Handy–Bessis bounds for the potential −r + 0.25r³ + 2r⁴ (three dimensions, ℓ = 1)

A particle in three dimensions has H = p² + V(r), with V = −r + 0.25r³ + 2r⁴ and ħ = 2m = 1. Its angular momentum is ℓ = 1. Bound the lowest level of this sector, E₀.

Bounds, including derived ones, are rounded outwards (lower ones down, upper ones up). Widths and widening factors come from the printed numbers.

The reduced radial function u obeys −u″ + Uu = Eu, with U = 2r⁻² − r + 0.25r³ + 2r⁴, and vanishes at the origin like r². The lowest state has no node, so μₜ = ∫rᵗ Gu dr, with G = r², are the moments of a positive measure. For a test function Gh, (H − E)Gh = GR with
  R = −h″ − 4r⁻¹h′ + (2r⁴ + 0.25r³ − r − E)h.
At E = E₀, ∫GRu dr = 0. Taking h = rᵗ gives
  2μₜ₊₄ + 0.25μₜ₊₃ − μₜ₊₁ − Eμₜ − t(t + 3)μₜ₋₂ = 0
With μ₀ = 1, in terms of E, μ₁, μ₋₁, μ₂ and μ₃,
  μ₄ = 0.5E + 0.5μ₁ − 0.125μ₃
  μ₅ = (−4E − 4μ₁ + 32Eμ₁ + 128μ₋₁ + 32μ₂ + μ₃)/64
  μ₆ = (2560 + 4E + 4μ₁ − 32Eμ₁ − 128μ₋₁ − 32μ₂ + 256Eμ₂ + 255μ₃)/512
  μ₇ = (−2560 + 1020E + 37884μ₁ + 32Eμ₁ + 128μ₋₁ + 32μ₂ − 256Eμ₂ − 511μ₃ + 2048Eμ₃)/4096

Their Hankel matrix must be positive, also when weighted by r⁻¹. For instance,
  μ₂μ₄ − μ₃² = 0.5Eμ₂ + 0.5μ₁μ₂ − 0.125μ₂μ₃ − μ₃² ≥ 0
  μ₃μ₅ − μ₄² = (−4E² − 8Eμ₁ + Eμ₃ − 4μ₁² + μ₁μ₃ + 8Eμ₁μ₃ + 8μ₂μ₃ + 32μ₃μ₋₁)/16 ≥ 0
Where that fails, some h has R > 0, which the integral above forbids at E₀. At E = 6,
  h = r² − 4r + 4.2
  h′ = 2r − 4
  h″ = 2
  R = 2r⁶ − 7.75r⁵ + 7.4r⁴ + 0.05r³ − 2r² + 19.8r − 35.2 + 16r⁻¹
R is positive for r > 0, with minimum 0.16 at r ≈ 0.905. As h > 0 too, the local energy E + R/h exceeds E, and E₀ > 6 (Barta).
At E = 9.5,
  h = r⁴ − 5.3r³ + 8.7r² − 2.7r − 2.86
  h′ = 4r³ − 15.9r² + 17.4r − 2.7
  h″ = 12r² − 31.8r + 17.4
  R = 2r⁸ − 10.35r⁷ + 16.075r⁶ − 4.225r⁵ − 10.595r⁴ + 40.935r³ − 107.95r² + 123.91r − 59.83 + 10.8r⁻¹
R is positive for r > 0, with minimum 0.071 at r ≈ 1.31. Here h changes sign at r ≈ 1.69. Kept only where h < 0, so that hR < 0, the test function is a trial state of energy below E, so E₀ < 9.5.
The table has the best bounds found as more moments are used, each with an exactly checked h. Diagonalization guides the search for E. The interval's width is relative to the first excitation energy in this sector, E₁ − E₀ ≈ 11.3.

moments up to | matrix size | E₀ | width | seconds
r⁴ | 3 | ≥ −0.4 | — | 0.04
r⁶ | 4 | ≥ 6.8 | — | 0.06
r⁸ | 5 | [6.8, 9.2] | 0.21 | 0.07
r¹⁰ | 6 | [8.11, 8.72] | 0.054 | 0.1
r¹² | 7 | [8.20, 8.319] | 0.011 | 0.1
r¹⁴ | 8 | [8.265, 8.290] | 0.0022 | 0.1
r¹⁶ | 9 | [8.2726, 8.2773] | 4.2×10⁻⁴ | 0.2
r²⁰ | 11 | [8.27503, 8.27518] | 1.3×10⁻⁵ | 0.3
r²⁴ | 13 | [8.2751000, 8.2751046] | 4.1×10⁻⁷ | 0.4
r²⁸ | 15 | [8.2751017, 8.2751020] | 2.7×10⁻⁸ | 0.5

With moments up to r¹⁰: leaving out the matrix weighted by r⁻¹ widens the interval to [5.2, 13.0], by a factor of 13. Any positive factor may multiply both the measure and the test function, which changes the recursion. With moments up to r¹⁰, and factors scaled to the diagonalized state's size:

factor | E₀ | width
exp(−r) | [8.10, 8.56] | 0.041
exp(−3r) | [8.07, 8.57] | 0.044
exp(−6r) | [7.6, 8.48] | 0.078
exp(−0.5r²) | [8.19, 8.34] | 0.013
exp(−r²) | [8.253, 8.303] | 0.0044
exp(−3r²) | [−20.3, 9.3] | 2.6

With the factor exp(−r²),
  R = −h″ + (4r − 4r⁻¹)h′ + (2r⁴ + 0.25r³ − 4r² − r + 10 − E)h
  2μₜ₊₄ + 0.25μₜ₊₃ − 4μₜ₊₂ − μₜ₊₁ + [2(2t + 5) − E]μₜ − t(t + 3)μₜ₋₂ = 0
At E = 8.1,
  h = r⁴ − 5r³ + 7r² − 3.8r + 5.3
  h′ = 4r³ − 15r² + 14r − 3.8
  h″ = 12r² − 30r + 14
  R = 2r⁸ − 9.75r⁷ + 8.75r⁶ + 13.15r⁵ + 4.55r⁴ − 59.975r³ + 23.9r² + 62.28r − 59.93 + 15.2r⁻¹
R is positive for r > 0, with minimum 0.12 at r ≈ 1.11. Also h > 0, so E₀ > 8.1.
At E = 8.6,
  h = r⁴ + 50r³ − 40r² − 24r − 180
  h′ = 4r³ + 150r² − 80r − 24
  h″ = 12r² + 300r − 80
  R = 2r⁸ + 100.25r⁷ − 71.5r⁶ − 259r⁵ − 238.6r⁴ + 761r³ + 340r² − 849.6r + 148 + 96r⁻¹
R is positive for r > 0, with minimum 15 at r ≈ 0.762. Here h changes sign at r ≈ 1.93, so E₀ < 8.6.

moments up to | E₀ with this factor | width | seconds
r⁴ | ≥ 7.2 | — | 0.03
r⁶ | [7.2, 8.71] | 0.13 | 0.05
r⁸ | [8.16, 8.49] | 0.029 | 0.08
r¹⁰ | [8.253, 8.303] | 0.0044 | 0.1
r¹² | [8.269, 8.2773] | 7.3×10⁻⁴ | 0.1
r¹⁴ | [8.27493, 8.2760] | 9.5×10⁻⁵ | 0.1
r¹⁶ | [8.27497, 8.275119] | 1.3×10⁻⁵ | 0.2
r²⁰ | [8.2750999, 8.2751025] | 2.3×10⁻⁷ | 0.3

Together, these bounds put E₀ in [8.2751017, 8.2751020].

Perturbation theory about the Coulomb potential −12/r, whose lowest state is r² exp(−3r), multiplies that state by 1 + h₁ + h₂ + …, with
  h₁ = (38880r − 2595r² − 2450r³ − 1575r⁴ − 864r⁵)/12960
Its partial sums, of the terms as rounded, compare with the best bounds on E₀ as follows.

order | energy term | sum | (sum − nearer bound)/(E₁ − E₀)
0 and 1 | 4753/432 ≈ 11.00 | 11.00 | 0.24
2 | ≈ −7.06 | 3.94 | −0.38
3 | ≈ 65.14 | 69.08 | 5.4
4 | ≈ −2806.22 | −2737.14 | −240

Let E* be the lowest level for ℓ = 2. With test functions r³ exp(−r²) h,
  R = −h″ + (4r − 6r⁻¹)h′ + (2r⁴ + 0.25r³ − 4r² − r + 14 − E)h
  2μₜ₊₄ + 0.25μₜ₊₃ − 4μₜ₊₂ − μₜ₊₁ + [2(2t + 7) − E]μₜ − t(t + 5)μₜ₋₂ = 0
  μ₄ = −7 + 0.5E + 0.5μ₁ + 2μ₂ − 0.125μ₃
  μ₅ = (56 − 4E − 580μ₁ + 32Eμ₁ + 192μ₋₁ + 16μ₂ + 129μ₃)/64
  μ₆ = (−3640 + 516E + 1092μ₁ − 32Eμ₁ − 192μ₋₁ − 3600μ₂ + 256Eμ₂ − μ₃)/512
At E = 12.88,
  h = r⁴ − 4.6r³ + 6.2r² − 3.73r + 4.4
  h′ = 4r³ − 13.8r² + 12.4r − 3.73
  h″ = 12r² − 27.6r + 12.4
  R = 2r⁸ − 8.95r⁷ + 7.25r⁶ + 11.49r⁵ + 4.7875r⁴ − 50.532r³ + 6.674r² + 86.9024r − 81.872 + 22.38r⁻¹
R is positive for r > 0, with minimum 0.045 at r ≈ 1.23. Also h > 0, so E* > 12.88.
At E = 13.5,
  h = r² − 1.3r − 1.4
  h′ = 2r − 1.3
  h″ = 2
  R = 2r⁶ − 2.35r⁵ − 7.125r⁴ + 3.85r³ + 15.4r² − 4.45r − 14.7 + 7.8r⁻¹
R is positive for r > 0, with minimum 0.15 at r ≈ 0.803. Here h changes sign at r ≈ 2.00, so E* < 13.5.
Moments up to r²⁰ put E* in [12.9596698, 12.9596728], and E* − E₀ in [4.6845678, 4.6845711].